The curvature of the energy in N for the spin-1/2 XXZ model on a wheel with seven spokes

The bonds ⟨ij⟩ are 1–2, 1–7, 1–8, 2–3, 2–8, 3–4, 3–8, 4–5, 4–8, 5–6, 5–8, 6–7, 6–8, 7–8. H = Σ J [Δ SᵢᶻSⱼᶻ − SᵢˣSⱼˣ − SᵢʸSⱼʸ], in the sector whose total Sᶻ is N below its maximum. With E(N) the lowest eigenvalue, is G = E(N + 1) + E(N − 1) − 2E(N) positive?
  (a) N = 4; J = 4; Δ = 1
  (b) N = 4; J = 4; Δ = 4

Bounds are rounded outwards (lower ones down, upper ones up). Percentages come from the rounded numbers as printed.

(a) Take N = 3. No off-diagonal element is positive, so by Perron–Frobenius some ground state is nonnegative and has every symmetry. Up to the site permutations (1 2 3 4 5 6 7) and (1 2)(3 7)(4 6), the amplitudes (with their weights) are ψ₁ on ↓↓↓↑↑↑↑↑ (7), ψ₂ on ↓↓↑↓↑↑↑↑ (14), ψ₃ on ↓↓↑↑↓↑↑↑ (7), ψ₄ on ↓↓↑↑↑↑↑↓ (7), ψ₅ on ↓↑↓↑↓↑↑↑ (7), ψ₆ on ↓↑↓↑↑↑↑↓ (7), ψ₇ on ↓↑↑↓↑↑↑↓ (7). The weight w counts the configurations that share an amplitude. H is symmetric for the squared norm Σ wψ², and ⟨H⟩ = Σ wψ(Hψ)/Σ wψ². On the amplitudes, H acts as
  (Hψ)₁ = 4ψ₁ − 4ψ₂ − 4ψ₄ − 2ψ₆
  (Hψ)₂ = −2ψ₁ − 2ψ₂ − 2ψ₃ − 2ψ₄ − 2ψ₅ − 2ψ₆ − 2ψ₇
  (Hψ)₃ = −4ψ₂ − 2ψ₄ − 4ψ₅ − 4ψ₇
  (Hψ)₄ = −4ψ₁ − 4ψ₂ − 2ψ₃ − 4ψ₆
  (Hψ)₅ = −4ψ₂ − 4ψ₃ − 8ψ₅ − 4ψ₆ − 2ψ₇
  (Hψ)₆ = −2ψ₁ − 4ψ₂ − 4ψ₄ − 4ψ₅ − 4ψ₆ − 4ψ₇
  (Hψ)₇ = −4ψ₂ − 4ψ₃ − 2ψ₅ − 4ψ₆ − 8ψ₇
For any positive ψ, the lowest level is a weighted average of the entry-by-entry ratios Hψ/ψ, as the overlap of ψ with that nonnegative ground state shows. So the least ratio is a lower bound (Barta), while ⟨H⟩ is an upper bound. ψ = (10, 19, 22, 16, 36, 32, 36) gives Hψ = (−164, −342, −396, −288, −652, −576, −652), with ratios of about −16.4, −18, −18, −18, −18.11, −18, −18.11. The least gives E(3) ≥ −163/9 ≥ −18.1112, and ⟨H⟩ = (−11480 − 90972 − 60984 − 32256 − 164304 − 129024 − 164304)/(700 + 5054 + 3388 + 1792 + 9072 + 7168 + 9072) ≤ −18.0247.

Take N = 4. The amplitudes (with their weights) are ψ₁ on ↓↓↓↓↑↑↑↑ (7), ψ₂ on ↓↓↓↑↓↑↑↑ (14), ψ₃ on ↓↓↓↑↑↑↑↓ (7), ψ₄ on ↓↓↑↓↓↑↑↑ (7), ψ₅ on ↓↓↑↓↑↓↑↑ (7), ψ₆ on ↓↓↑↓↑↑↑↓ (14), ψ₇ on ↓↓↑↑↓↑↑↓ (7), ψ₈ on ↓↑↓↑↓↑↑↓ (7). Now
  (Hψ)₁ = 2ψ₁ − 4ψ₂ − 4ψ₃ − 4ψ₆
  (Hψ)₂ = −2ψ₁ − 4ψ₂ − 2ψ₃ − 2ψ₄ − 2ψ₅ − 2ψ₆ − 2ψ₇ − 2ψ₈
  (Hψ)₃ = −4ψ₁ − 4ψ₂ + 2ψ₃ − 4ψ₆
  (Hψ)₄ = −4ψ₂ − 2ψ₄ − 4ψ₅ − 4ψ₆ − 4ψ₇
  (Hψ)₅ = −4ψ₂ − 4ψ₄ − 10ψ₅ − 4ψ₆ − 4ψ₈
  (Hψ)₆ = −2ψ₁ − 2ψ₂ − 2ψ₃ − 2ψ₄ − 2ψ₅ − 4ψ₆ − 2ψ₇ − 2ψ₈
  (Hψ)₇ = −4ψ₂ − 4ψ₄ − 4ψ₆ − 2ψ₇ − 4ψ₈
  (Hψ)₈ = −4ψ₂ − 4ψ₅ − 4ψ₆ − 4ψ₇ − 10ψ₈
ψ = (7, 16, 7, 18, 32, 16, 18, 32) gives Hψ = (−142, −324, −142, −364, −648, −324, −364, −648), with ratios of about −20.29, −20.25, −20.29, −20.22, −20.25, −20.25, −20.22, −20.25. The least gives E(4) ≥ −142/7 ≥ −20.2858, and ⟨H⟩ = (−6958 − 72576 − 6958 − 45864 − 145152 − 72576 − 45864 − 145152)/(343 + 3584 + 343 + 2268 + 7168 + 3584 + 2268 + 7168) ≤ −20.2462.

Take N = 5. The amplitudes (with their weights) are ψ₁ on ↓↓↓↓↓↑↑↑ (7), ψ₂ on ↓↓↓↓↑↓↑↑ (7), ψ₃ on ↓↓↓↓↑↑↑↓ (7), ψ₄ on ↓↓↓↑↓↓↑↑ (7), ψ₅ on ↓↓↓↑↓↑↑↓ (14), ψ₆ on ↓↓↑↓↓↑↑↓ (7), ψ₇ on ↓↓↑↓↑↓↑↓ (7). Now
  (Hψ)₁ = −4ψ₂ − 4ψ₃ − 4ψ₅ − 2ψ₆
  (Hψ)₂ = −4ψ₁ − 4ψ₂ − 2ψ₃ − 4ψ₄ − 4ψ₅ − 4ψ₇
  (Hψ)₃ = −4ψ₁ − 2ψ₂ + 4ψ₃ − 4ψ₅
  (Hψ)₄ = −4ψ₂ − 8ψ₄ − 4ψ₅ − 4ψ₆ − 2ψ₇
  (Hψ)₅ = −2ψ₁ − 2ψ₂ − 2ψ₃ − 2ψ₄ − 2ψ₅ − 2ψ₆ − 2ψ₇
  (Hψ)₆ = −2ψ₁ − 4ψ₄ − 4ψ₅ − 4ψ₇
  (Hψ)₇ = −4ψ₂ − 2ψ₄ − 4ψ₅ − 4ψ₆ − 8ψ₇
ψ = (16, 32, 10, 36, 19, 22, 36) gives Hψ = (−288, −576, −164, −652, −342, −396, −652), with ratios of about −18, −18, −16.4, −18.11, −18, −18, −18.11. The least gives E(5) ≥ −163/9 ≥ −18.1112, and ⟨H⟩ = (−32256 − 129024 − 11480 − 164304 − 90972 − 60984 − 164304)/(1792 + 7168 + 700 + 9072 + 5054 + 3388 + 9072) ≤ −18.0247.

Hence G ≥ −18.1112 − 18.1112 − 2·(−20.2462) = 4.27 and G ≤ −18.0247 − 18.0247 − 2·(−20.2858) = 4.5222, a range of 5.7% of the uncertified numerical value 4.437. So G > 0, and at any chemical potential μ strictly between −2.135 and 2.135, E − μN is lower at N = 4 than at 3 or 5.

(b) Take N = 3. Up to the site permutations (1 2 3 4 5 6 7) and (1 2)(3 7)(4 6), the amplitudes (with their weights) are ψ₁ on ↓↓↓↑↑↑↑↑ (7), ψ₂ on ↓↓↑↓↑↑↑↑ (14), ψ₃ on ↓↓↑↑↓↑↑↑ (7), ψ₄ on ↓↓↑↑↑↑↑↓ (7), ψ₅ on ↓↑↓↑↓↑↑↑ (7), ψ₆ on ↓↑↓↑↑↑↑↓ (7), ψ₇ on ↓↑↑↓↑↑↑↓ (7). Now
  (Hψ)₁ = 16ψ₁ − 4ψ₂ − 4ψ₄ − 2ψ₆
  (Hψ)₂ = −2ψ₁ − 2ψ₂ − 2ψ₃ − 2ψ₄ − 2ψ₅ − 2ψ₆ − 2ψ₇
  (Hψ)₃ = −4ψ₂ − 2ψ₄ − 4ψ₅ − 4ψ₇
  (Hψ)₄ = −4ψ₁ − 4ψ₂ − 2ψ₃ − 4ψ₆
  (Hψ)₅ = −4ψ₂ − 4ψ₃ − 20ψ₅ − 4ψ₆ − 2ψ₇
  (Hψ)₆ = −2ψ₁ − 4ψ₂ − 4ψ₄ − 4ψ₅ − 16ψ₆ − 4ψ₇
  (Hψ)₇ = −4ψ₂ − 4ψ₃ − 2ψ₅ − 4ψ₆ − 20ψ₇
ψ = (3, 8, 10, 6, 29, 25, 29) gives Hψ = (−58, −220, −276, −164, −810, −694, −810), with ratios of about −19.33, −27.5, −27.6, −27.33, −27.93, −27.76, −27.93. The least gives E(3) ≥ −810/29 ≥ −27.9311, and ⟨H⟩ = (−1218 − 24640 − 19320 − 6888 − 164430 − 121450 − 164430)/(63 + 896 + 700 + 252 + 5887 + 4375 + 5887) ≤ −27.8170.

Take N = 4. The amplitudes (with their weights) are ψ₁ on ↓↓↓↓↑↑↑↑ (7), ψ₂ on ↓↓↓↑↓↑↑↑ (14), ψ₃ on ↓↓↓↑↑↑↑↓ (7), ψ₄ on ↓↓↑↓↓↑↑↑ (7), ψ₅ on ↓↓↑↓↑↓↑↑ (7), ψ₆ on ↓↓↑↓↑↑↑↓ (14), ψ₇ on ↓↓↑↑↓↑↑↓ (7), ψ₈ on ↓↑↓↑↓↑↑↓ (7). Now
  (Hψ)₁ = 8ψ₁ − 4ψ₂ − 4ψ₃ − 4ψ₆
  (Hψ)₂ = −2ψ₁ − 10ψ₂ − 2ψ₃ − 2ψ₄ − 2ψ₅ − 2ψ₆ − 2ψ₇ − 2ψ₈
  (Hψ)₃ = −4ψ₁ − 4ψ₂ + 8ψ₃ − 4ψ₆
  (Hψ)₄ = −4ψ₂ − 8ψ₄ − 4ψ₅ − 4ψ₆ − 4ψ₇
  (Hψ)₅ = −4ψ₂ − 4ψ₄ − 28ψ₅ − 4ψ₆ − 4ψ₈
  (Hψ)₆ = −2ψ₁ − 2ψ₂ − 2ψ₃ − 2ψ₄ − 2ψ₅ − 10ψ₆ − 2ψ₇ − 2ψ₈
  (Hψ)₇ = −4ψ₂ − 4ψ₄ − 4ψ₆ − 8ψ₇ − 4ψ₈
  (Hψ)₈ = −4ψ₂ − 4ψ₅ − 4ψ₆ − 4ψ₇ − 28ψ₈
ψ = (2, 9, 2, 10, 39, 9, 10, 39) gives Hψ = (−64, −312, −64, −348, −1360, −312, −348, −1360), with ratios of about −32, −34.67, −32, −34.8, −34.87, −34.67, −34.8, −34.87. The least gives E(4) ≥ −1360/39 ≥ −34.8718, and ⟨H⟩ = (−896 − 39312 − 896 − 24360 − 371280 − 39312 − 24360 − 371280)/(28 + 1134 + 28 + 700 + 10647 + 1134 + 700 + 10647) ≤ −34.8427.

Take N = 5. The amplitudes (with their weights) are ψ₁ on ↓↓↓↓↓↑↑↑ (7), ψ₂ on ↓↓↓↓↑↓↑↑ (7), ψ₃ on ↓↓↓↓↑↑↑↓ (7), ψ₄ on ↓↓↓↑↓↓↑↑ (7), ψ₅ on ↓↓↓↑↓↑↑↓ (14), ψ₆ on ↓↓↑↓↓↑↑↓ (7), ψ₇ on ↓↓↑↓↑↓↑↓ (7). Now
  (Hψ)₁ = −4ψ₂ − 4ψ₃ − 4ψ₅ − 2ψ₆
  (Hψ)₂ = −4ψ₁ − 16ψ₂ − 2ψ₃ − 4ψ₄ − 4ψ₅ − 4ψ₇
  (Hψ)₃ = −4ψ₁ − 2ψ₂ + 16ψ₃ − 4ψ₅
  (Hψ)₄ = −4ψ₂ − 20ψ₄ − 4ψ₅ − 4ψ₆ − 2ψ₇
  (Hψ)₅ = −2ψ₁ − 2ψ₂ − 2ψ₃ − 2ψ₄ − 2ψ₅ − 2ψ₆ − 2ψ₇
  (Hψ)₆ = −2ψ₁ − 4ψ₄ − 4ψ₅ − 4ψ₇
  (Hψ)₇ = −4ψ₂ − 2ψ₄ − 4ψ₅ − 4ψ₆ − 20ψ₇
ψ = (6, 25, 3, 29, 8, 10, 29) gives Hψ = (−164, −694, −58, −810, −220, −276, −810), with ratios of about −27.33, −27.76, −19.33, −27.93, −27.5, −27.6, −27.93. The least gives E(5) ≥ −810/29 ≥ −27.9311, and ⟨H⟩ = (−6888 − 121450 − 1218 − 164430 − 24640 − 19320 − 164430)/(252 + 4375 + 63 + 5887 + 896 + 700 + 5887) ≤ −27.8170.

Hence G ≥ −27.9311 − 27.9311 − 2·(−34.8427) = 13.8232 and G ≤ −27.817 − 27.817 − 2·(−34.8718) = 14.1096, a range of 2.0% of the numerical value 14.038. So G > 0, and at any chemical potential μ strictly between −6.9116 and 6.9116, E − μN is lower at N = 4 than at 3 or 5.